Lowest level of a decomino with attractive walls

A · · ·
B C D ·
E F G H
I J · ·

In the union of these 10 unit squares, a particle has the energy ∫|∇ψ|² + ∮αψ², so that ∂ψ/∂n + αψ = 0 on the boundary. Here α = −1.5 on every wall. Bound the lowest eigenvalue λ, in the continuum. Also bound s = ∫ψ² over the walls with α = −1.5, for the normalized ground state.

Bounds are rounded outwards (lower ones down, upper ones up). Gaps and the bounds on s come from the printed numbers.

A constant ψ gives λ ≤ (−1.5×16)/10 = −12/5. Along a straight run of squares, the energy per unit probability is at least the lowest level of an interval with the same length and end coefficients.

direction | runs | length | α at the ends | level ≥
along x | A | 1 | −1.5, −1.5 | −3.922
along x | BCD | 3 | −1.5, −1.5 | −2.344
along x | EFGH | 4 | −1.5, −1.5 | −2.272
along x | IJ | 2 | −1.5, −1.5 | −2.631
along y | ABEI | 4 | −1.5, −1.5 | −2.272
along y | CFJ | 3 | −1.5, −1.5 | −2.344
along y | DG | 2 | −1.5, −1.5 | −2.631
along y | H | 1 | −1.5, −1.5 | −3.922

No square's two runs are cheaper than A's, so slicing gives λ ≥ −6.194.

From above, try a piecewise bilinear ψ with these corner values:

 8  8  ·  ·  ·
 2  1  1  2  ·
 0  0  0  2 18
 0  0  0  4 18
 0  0  0  ·  ·

Summed over A to J, ∫|∇ψ|² = (256 + 16 + 6 + 16 + 0 + 0 + 64 + 1360 + 0 + 0)/6 = 859/3 and ∫ψ² = (940 + 28 + 12 + 64 + 0 + 0 + 112 + 4648 + 0 + 0)/36 = 1451/9. The integral of ψ² is 713 where α = −1.5. So λ ≤ −14097/2902 ≤ −4.857.

Hersch's method gives each shared edge its own number p, and adds p∫ψ² over that edge to the energy on one side and −p∫ψ² on the other, which changes nothing in total. Each square then separates into intervals with these Robin coefficients at their ends (α at walls), and λ is at least the lowest square's level. The table gives each interval's two coefficients and its ground state, with rounded constants and coordinates measured within the square, and adds up the exact levels, each rounded down.

square | x ends: ground state | y ends: ground state | level ≥
A | (−1.5, −1.5): cosh(1.98x − 0.99) | (1.9, −1.5): sinh(1.48y + 1.0) | −3.922 − 2.194 = −6.116
B | (−1.5, 1.6): sinh(1.49(1−x) + 1.7) | (1.9, −1.9): exp(1.9y) | −2.235 − 3.610 = −5.845
C | (−1.6, −0.8): cosh(1.83(1−x) − 0.47) | (0, −1.5): cosh(1.62y) | −3.338 − 2.631 = −5.969
D | (0.8, −1.5): cosh(1.54x + 0.57) | (−1.3, −1.5): cosh(1.90y − 0.84) | −2.385 − 3.620 = −6.005
E | (−1.5, 1.1): cosh(1.52(1−x) + 0.91) | (1, −1.9): cosh(1.93y + 0.58) | −2.321 − 3.709 = −6.030
F | (−1.1, −2.5): cosh(2.57x − 0.46) | (1.3, 0): cos(0.943(1−y)) | −6.624 + 0.889 = −5.735
G | (2.5, −1.9): sinh(1.89x + 0.98) | (−1.5, 1.3): cosh(1.51(1−y) + 1.3) | −3.565 − 2.284 = −5.849
H | (1.9, −1.5): sinh(1.48x + 1.0) | (−1.5, −1.5): cosh(1.98y − 0.99) | −2.194 − 3.922 = −6.116
I | (−1.5, −0.4): cosh(1.68(1−x) − 0.24) | (−1.5, −1): cosh(1.81(1−y) − 0.62) | −2.822 − 3.272 = −6.094
J | (0.4, −1.5): cosh(1.58x + 0.26) | (−1.5, −1.3): cosh(1.90(1−y) − 0.84) | −2.491 − 3.620 = −6.111

Hence λ ≥ −6.116, set by A and H. Subdividing tightens this. Each row below uses the optimal p on its grid for the lower bound, and Rayleigh–Ritz with piecewise biquadratic functions for the upper one. Graded parts grow as 1:3:5:… from both ends.

parts per side | numbers p | functions | lower | upper | gap/(−upper) | time
1 | 12 | 57 | −6.107 | −6.045 | 1.0% | 8 ms
2 equal | 64 | 193 | −6.085 | −6.066 | 0.31% | 20 ms
4 graded | 288 | 705 | −6.0757 | −6.0711 | 0.076% | 50 ms
8 graded | 1216 | 2689 | −6.0731 | −6.0719 | 0.020% | 0.3 s
16 graded | 4992 | 10497 | −6.07237 | −6.07208 | 0.0048% | 0.7 s

If α = −1.5 is changed to β, the old ground state shows that the new level is at most −6.07208 + (β + 1.5)s.

β | lower | upper | hence
−2.25 | −11.825 | −11.824 | s ≤ 7.68
−1.65 | −7.0784 | −7.0778 | s ≤ 6.71
−1.35 | −5.1362 | −5.1356 | s ≥ 6.23
−0.75 | −2.0764 | −2.0758 | s ≥ 5.32

The best biquadratic trial state has s = 6.47, with 41.9% along the right of H, 23.1% along the bottom of GH, 21.0% along the top of H, 6.5% along the top of A and 7.5% along the other six.